The mixture A₂B in a three-dimensional trap, with Coulomb forces

Two bosons A of mass 3 and one particle B of mass 4 move in ℝ³, each with p²/2m + ½mx² (ħ = ω = 1). A pair at distance r has V = 4/r for AA and V = 4/r for AB. E is the ground-state energy.

Bounds, including those on the pairs' levels, are rounded outwards (lower ones down, upper ones up). The gap and its percentage come from the printed numbers.

The total mass is 6 + 4 = 10. Post's identity makes H − 3/2 a sum of pair terms ½wp² + ½kr² + V, with k = mm′/10 and w = (m + m′)²/(10mm′). Bazley's projection certifies their levels.
pair | number | k | w | √(wk) | first order | level ≥
AA | 1 | 9/10 | 2/5 | 0.6000 | 0.9000 + 5.5279 | 4.1843
AB | 2 | 6/5 | 49/120 | 0.7000 | 1.0500 + 5.9096 | 4.6419
So E ≥ 1.5 + 4.1843 + 2 × 4.6419 = 14.9681.

The internal kinetic energy of A₂ can be reshared, since any normalized mix of pᵢ − P/N, pⱼ − P′/N′ and two species' relative momentum is conjugate to r, with P and P′ their total momenta. A share s from N bosons of total mass M gives like pairs w = 4s/M, and n unlike pairs √w = Σ√(s(N − 1)²/Mn) + √((M + M′)²/10MM′n). A gives 0.6 (was 3/5) to AA and 0.4 (was 2/5) to AB (0.18 s to optimize).
pair | w, rounded down | √(wk) | first order | level ≥
AA | 0.6 × 2/3 ≥ 0.40000 | 0.6000 | 0.9000 + 5.5279 | 4.1843
AB | [√(0.4 × 1/12) + √(5/24)]² ≥ 0.40833 | 0.7000 | 1.0500 + 5.9096 | 4.6419
Now E ≥ 1.5 + 4.1843 + 2 × 4.6419 = 14.9681.

From above take exp(−½Σar²), with a = 0.24 for AA and 0.36 for AB. A pair has ⟨r²⟩ = (3/2)R and ⟨1/r⟩ = 2/√(πR), where R is its resistance in a network of conductances a. Modes within A have stiffness 2 × 0.24 + 1 × 0.36 = 0.84. Energies are rounded up.
pair | R | (3/4)a(1/m + 1/m′) | (3/4)kR | ⟨V⟩ | all such pairs
AA | 2/0.84 ≈ 2.381 | 0.1200 | 1.6072 | 2.9251 | 4.6523
AB | (1/2)/0.84 + 1/0.7200 ≈ 1.98413 | 0.1575 | 1.7858 | 3.2043 | 10.2952
With the centre of mass, E ≤ 16.4475.

So 14.9681 ≤ E ≤ 16.4475. The gap 1.4794 is 16% of the trial state's Σ|⟨V⟩| = 9.33, and resharing gained nothing. Gaussians of the unrounded widths overshoot the reshared levels by totals of 0.4740 for AA and 1.0051 for AB, leaving 0.0003 for the trial state's extra kinetic energy and rounding.

Scaling every V gives:
V for AB | A's share to AB | Post | reshared | upper
0.8/r | 0.41 | 7.416 | 7.416 | 7.580
16/r | 0.4 | 32.690 | 32.690 | 38.210